A spin-4 Bose gas with collision energies 6, 0, 2, 7, 3: bounds for all particle numbers

N bosons of spin f = 4 share one spatial mode, so each has 9 states. With n_F the number of pairs of total spin F = 0, 2, 4, 6, 8,
H = 6 n₀ + 2 n₄ + 7 n₆ + 3 n₈.
Bound the ground-state energy E_N for every N, and the energy per pair e = lim 2E_N/N².

Bounds are rounded outwards (lower ones down, upper ones up), and the certificate's constant and x_F terms down. Gaps and percentages come from the printed numbers, and pair fractions are rounded to sum to 1.

The energy per pair is linear in the fractions x_F of pairs with each F, and any condensate bounds it from above. In one Zeeman state the x_F are squared Clebsch–Gordan coefficients, and the energies are about 3 for |4⟩, 4.867 for |3⟩, 3.703 for |2⟩, 3.019 for |1⟩ and 3.547 for |0⟩. The lowest has x = (0, 0, 0, 0, 1). Among all superpositions of two Zeeman states, the following have the two lowest interior minima. The state √p |4⟩ + √(1 − p) |−4⟩ has at most 3 p² + 3 (1 − p)² + 3.6771 p(1 − p), which is at most 2.420 at p = 1/2. The state √p |4⟩ + √(1 − p) |−3⟩ has 3 p² + (73/15) (1 − p)² + (6766/2145) p(1 − p), which is at most 2.571 at p = 252/361. Varying all 9 amplitudes gives e ≤ 2.394, with x ≈ (0.072, 0.256, 0.151, 0.024, 0.497).

For k = 1, …, 8, the rank-k multipole's square, N + 2 Σ R_k(F) n_F with the 6j symbol R_k(F) = 9{4 4 F; 4 4 k}, isn't negative. So G_k = Σ R_k(F) x_F ≥ −1/(N − 1), which tends to 0. Minimizing over the x_F under such conditions bounds e from below. Start from e ≥ 0 at x₂ = 1, and each time impose the violated one that gains most. Bounds come from the unrounded minima.
1. G₁ = (−20 x₀ − 17 x₂ − 10 x₄ + x₆ + 16 x₈)/20 is −0.85 there. Imposing G₁ ≥ 0 gives e ≥ 1.545, at x₂ = 16/33 and x₈ = 17/33. In its place, G₆ (which was −0.51) would give 1.175, G₄ (which was −0.15) would give 0.779 and G₃ (which was −0.22) would give 0.627.
2. G₆ = (2860 x₀ − 1469 x₂ + 1030 x₄ + 601 x₆ + 16 x₈)/2860 is −16/65 there. Imposing G₆ ≥ 0 gives e ≥ 1.985, at x₂ ≈ 0.231, x₄ ≈ 0.322 and x₈ ≈ 0.447. In its place, G₄ (which was −0.022) would give 1.663.
3. G₄ = (2002 x₀ − 299 x₂ − 467 x₄ + 721 x₆ + 196 x₈)/2002 is −0.066 there. Imposing G₄ ≥ 0 gives e ≥ 2.143, at x₀ ≈ 0.045, x₂ ≈ 0.255, x₄ ≈ 0.229 and x₈ ≈ 0.471.
All 8 now hold. As Σ x_F = 1,
6 x₀ + 2 x₄ + 7 x₆ + 3 x₈ ≥ 2.1431 + 0.7611 G₁ + 2.215 G₆ + 2.403 G₄ + 3.4879 x₆,
so for every N, 2.1431 N(N − 1) − 5.3791 N ≤ 2E_N ≤ 2.394 N(N − 1). This certificate is rounded.

Unrounded, the best condensate has G₁ ≈ 0.035, G₂ ≈ 0.44, G₃ ≈ 0.068, G₄ ≈ 0.056, G₅ ≈ 0.019, G₆ ≈ 0.0025, G₇ ≈ 0.054, G₈ ≈ 0.22. With its energy rounded up to 2.394, the excess of 0.2509 over 2.1431 comes from the certificate's terms (multiplier times value in the unrounded state), led by 2.403·0.0555 for G₄ (53%), 3.4879·0.0242 for x₆ (34%), 0.7611·0.0348 for G₁ (11%) and 2.215·0.00252 for G₆ (2%).

Any q of the bosons have at least the q-particle ground energy, so that energy per pair also bounds e. It can be taken for the plain H, or after subtracting the best multiples of the G_k.
q | levels | e ≥, plain | e ≥, with G_k | gap | time
2 | 5 | 0.000 | 2.143 | 19% | 1 ms
3 | 13 | 1.292 | 2.144 | 19% | 0.1 s
4 | 33 | 1.630 | 2.185 | 16% | 0.2 s
6 | 151 | 1.963 | 2.222 | 13% | 0.7 s
8 | 526 | 2.099 | 2.245 | 12% | 2 s
Gaps are shares of 166/45 − 2.394, the gain over the mean pair energy. So 2.245 ≤ e ≤ 2.394, with the lower bound from the row q = 8, whose own certificate isn't printed. With the energy capped at that upper bound, the linear program proves that the optimal condensate has a spin per boson, √(20 G₁), of at most 2.56.

At finite N, the bounds on E_N are:
N | ≥ (same certificate) | ≥ (linear program at this N) | ≤ (diagonalization) | ≤ (condensate)
6 | 16.0 | 20.6 | 29.5 | 36.0
8 | 38.4 | 43.4 | 58.8 | 67.1
9 | 52.9 | 57.7 | 77.3 | 86.2
12 | 109.1 | 112.7 | 146.3 | 158.1
16 | 214.1 | 214.1 | 272.1 | 287.3